Frustrating spins 1/2 and 5/2 on a ring of 4 with a dangling site on each vertex

Sites 1, 2, 3, 4 have spin s = 1/2; sites 5, 6, 7, 8 have spin s = 5/2. H = Σ J Sᵢ·Sⱼ over 8 bonds:
J = 2 on 1–5, 2–6, 3–7, 4–8
J = −1 on 1–4, 2–3, 3–4
J = x on 1–2
As x rises from 0, bound the first point x* at which the ground state's total spin changes.

Bounds are rounded outwards (lower ones down, upper ones up), and the intercepts and slopes of the states' lines are rounded up. Percentages come from the printed bounds.

Write H = A + xB. For x ≤ 0, Lieb–Mattis applies to the sublattices {1,2,3,4} and {5,6,7,8}, of spins 4×1/2 = 2 and 4×5/2 = 10, so S = 8. Let E be the lowest energy with S = 8, and F that of the other 12 sectors. Certified diagonalization (0.2 s) gives, at x = 0:
S | multiplets | energy ≥ | slope ⟨B⟩ ≤
4 | 360 | −14.240 | −0.131
5 | 316 | −14.278 | −0.100
6 | 244 | −14.315 | −0.048
7 | 168 | −14.351 | 0.026
8 | 104 | −14.386 | 0.121
9 | 56 | −8.575 | 0.177
10 | 24 | −2.696 | 0.221
11 | 7 | 3.249 | 0.251
The 5 sectors left out have energy ≥ −14.203.

Split B into solvable pieces:
  S₁·S₂ ≥ −(1/2)×(1/2 + 1) = −0.75
So B ≥ −0.75. By Weyl, F ≥ −14.351 − 0.75x while E's state at x = 0 gives E ≤ −14.385 + 0.121x, so x* ≥ 0.034/0.871 ≥ 0.0390.

E and F are concave, so they lie above their chords and below their states' lines ⟨A⟩ + x⟨B⟩. The spin holds while one of E's lines is under F's chords, and has changed once one of F's lines is under E's chords. A coarse scan first finds the spin changed at x = 0.5, so start there.
x = 0.5: E ≥ −14.33 with line −14.381 + 0.105x, and F ≥ −14.347 (S = 6) with line −14.306 − 0.081x.
  −14.381 + 0.105x minus F's chord is −0.03 at 0 and 0.0185 at 0.5, so x* ≥ 0.5×0.03/0.0485 ≥ 0.30.
  −14.306 − 0.081x minus E's chord is 0.08 at 0 and −0.0165 at 0.5, so x* ≤ 0.5×0.08/0.0965 ≤ 0.42.
x = 0.35: E ≥ −14.346 with line −14.384 + 0.11x, and F ≥ −14.345 (S = 7) with line −14.347 + 0.006x.
  [0, 0.35] is safe: at worst, at 0.35, −14.3455 < −14.3450.
  −14.384 + 0.11x minus F's chord is −0.0005 at 0.35 and 0.018 at 0.5, so x* ≥ 0.35 + 0.15×0.0005/0.0185 ≥ 0.3540.
  −14.347 + 0.006x minus E's chord is 0.0011 at 0.35 and −0.014 at 0.5, so x* ≤ 0.35 + 0.15×0.0011/0.0151 ≤ 0.3610.
x = 0.365: E ≥ −14.344 with line −14.3838 + 0.1093x, and F ≥ −14.3449 (S = 7) with line −14.3467 + 0.0052x.
  −14.3838 + 0.1093x minus F's chord is −0.000545 at 0.35 and 0.0009945 at 0.365, so x* ≥ 0.35 + 0.015×0.000545/0.0015395 ≥ 0.3553.
  −14.347 + 0.006x minus E's chord is 0.0011 at 0.35 and −0.00081 at 0.365, so x* ≤ 0.35 + 0.015×0.0011/0.00191 ≤ 0.3587.
x = 0.357: E ≥ −14.3449 with line −14.3839 + 0.1096x, and F ≥ −14.345 (S = 7) with line −14.3469 + 0.0056x.
  −14.3469 + 0.0056x minus E's chord is 0.00106 at 0.35 and −0.0000008 at 0.357, so x* ≤ 0.35 + 0.007×0.00106/0.0010608 ≤ 0.3570.

So 0.3553 ≤ x* ≤ 0.3570. The width is 0.48% of the lower end, and Weyl's bound reached 11% of that end. To first order in x, S = 7 would cross at (−14.351 + 14.386)/(0.121 − 0.026) ≈ 0.368. Classical spins start to cant near 0.333. Further diagonalization finds a ground state with S = 7 at x = 0.358; S = 6 at x = 0.5; S = 5 at x = 1; S = 4 at x = 1.5, 2, 3, 5 and 10.